A donor in a parabolic wire

The confinement has ω_x = 1 and ω_y = 2. In effective atomic units and without spin, H = ½p² + ½x² + 2y² − 1/r. Enclose E, the lowest level with odd parity under x → −x, even parity under y → −y and odd parity under z → −z, in the 3D continuum.

Bounds, including intermediate ones, are rounded outwards (lower ones down, upper ones up). Gaps and percentages come from the printed numbers.

Expanded, H = H₀ − 1/r with H₀ = ½p² + ½x² + 2y². Its normal modes have Ω = 1 along x, with one quantum of 1 for the odd parity; Ω = 2 along y, and motion along z is free. So its spectrum in the sector starts at E₀ = 2.5.

Dropping the harmonic terms leaves the Coulomb level n = 3, so E ≥ −1/18. Giving 0.095p² to the attraction puts its level n = 3 at −(1/18)/0.19. Then H₀ − 0.095p² starts at 2.5·√0.81 ≥ 2.2500. Together, E ≥ 1.9576. From above, the trial function r² e^(−λr) with nℓ, abs(m) = 3d, 1 has ⟨H⟩ = 0.5λ² − (1/3)λ + 7/λ², and λ = 2 gives E ≤ 3.0834.

To prove E ≥ ε, show that H − ε has no negative eigenvalue. For a share t of the kinetic energy, write H − ε = [t(p² + λ²)/2 − 1/r] + W. The bracket is diagonal in the Sturmians, which are Coulomb functions with the common exponent λ and ⟨1/r⟩ = 1. Its entries are tλn − 1, with n = radial nodes + ℓ + 1, so only the first few are negative. If W ≥ 0, then W ≥ WP(PWP)⁻¹PW for any projector P (Aronszajn), and with P on a few Sturmians that leaves a finite matrix. For one function φ, with w = ⟨s, Wφ⟩ on each Sturmian s, the determinant changes sign, so that one negative eigenvalue is lifted, if ⟨φ, Wφ⟩ + Σw²/(tλn − 1) < 0. Sturmians left out of a table have w = 0.

Take t = 0.13, λ = 2.2 and ε = 2.01. Then H₀ − 0.065p² starts at 2.5·√0.87 ≥ 2.3318. That is at least ε + tλ²/2 = 2.3246, so W ≥ 0. For the single Sturmian φ with nℓ, abs(m) = 3d, 1,
  Wφ = [5.742/r − 4.43 + ½x² + 2y²]φ.
The table has each operator's element between s and φ at λ = 1. By scaling, w is their sum with the weights −4.43/2.2 ≈ −2.01364, 0.5/2.2³ ≈ 0.0469572 and 2/2.2³ ≈ 0.187829, plus 5.742 for s = φ.
s (nℓ, abs(m)) | overlap | x² | y² | w | tλn − 1 | w²/(tλn − 1)
3d, 1 | 3 | 18 | 6 | 1.673 | −0.142 | −19.71
4d, 1 | −√6/2 | −9√6 | −3√6 | 0.05075 | 0.144 | 0.01789
5d, 1 | 0 | 18√21/7 | 6√21/7 | 1.291 | 0.43 | 3.876
5g, 3 | 0 | 15√2/2 | −15√2/2 | −1.494 | 0.43 | 5.191
5g, 1 | 0 | −45√14/14 | −15√14/14 | −1.318 | 0.43 | 4.040
6d, 1 | 0 | −9√14/14 | −3√14/14 | −0.2635 | 0.716 | 0.09697
6g, 3 | 0 | −3√5/2 | 3√5/2 | 0.4725 | 0.716 | 0.3118
6g, 1 | 0 | 9√35/14 | 3√35/14 | 0.4167 | 0.716 | 0.2425
The last column and ⟨φ, Wφ⟩ = 1.673 add up to −4.3 < 0. That lifts the bracket's only negative entry, so E ≥ 2.01.

Now P takes all Sturmians with n ≤ N. The upper bound is Rayleigh–Ritz's in the same shells, with its own λ, and both are checked in interval arithmetic.
N | functions | λ | t | lower | upper | gap/binding | seconds, given λ
3 | 1 | 2.3 | 0.12 | 2.02 | 3.09 | 4.2 | 0.02
4 | 2 | 1.8 | 0.16 | 2.03 | 2.93 | 3.6 | 0.02
5 | 5 | 2.5 | 0.092 | 2.09 | 2.54 | 1.8 | 0.02
7 | 14 | 3 | 0.062 | 2.12 | 2.37 | 0.99 | 0.02
9 | 30 | 3 | 0.056 | 2.168 | 2.310 | 0.56 | 0.02
12 | 70 | 3 | 0.051 | 2.198 | 2.276 | 0.31 | 0.04
16 | 168 | 3 | 0.047 | 2.225 | 2.255 | 0.12 | 0.1
22 | 440 | 4 | 0.028 | 2.2406 | 2.2479 | 0.029 | 0.9
The binding energy obeys 0.2521 ≤ E₀ − E ≤ 0.2594, and relative gaps use its lower end. The earlier lower bounds fall short of the best upper one by 914% (free atom), 115% (shared kinetic energy) and 94% (one-function projection).

Keeping only the lowest angular momenta, at N = 16 and the same λ, with t searched afresh:
max ℓ | its weight in ψ at N = 22 (uncertified) | lower | upper
2 | 0.5008 | 2.03 | 2.89
4 | 0.2878 | 2.09 | 2.49
6 | 0.1271 | 2.153 | 2.36
8 | 0.0519 | 2.176 | 2.302
10 | 0.0204 | 2.202 | 2.276

The best Ritz function's moments (uncertified), with the first trial's in brackets, are ⟨1/r⟩ ≈ 0.397 (0.667), ⟨x²⟩ ≈ 1.45 (1.50), ⟨y²⟩ ≈ 0.249 (0.500) and ⟨z²⟩ ≈ 8.53 (1.50).

Other levels, bounded the same way:
sector | level | lower | upper | level − E ≥ | ≤
even in x, even in y, even in z | 1 | 0.35668 | 0.35669 | −1.89122 | −1.88391
even in x, even in y, odd in z | 1 | 1.1815 | 1.1858 | −1.0664 | −1.0548
odd in x, even in y, even in z | 1 | 1.86218 | 1.86224 | −0.38572 | −0.37836

Varying a factor on the confining frequencies:
factor | E₀ | binding at least | at most
0.3 | 0.75 | 0.18767 | 0.18791
0.7 | 1.75 | 0.2322 | 0.2368
1 | 2.5 | 0.2521 | 0.2594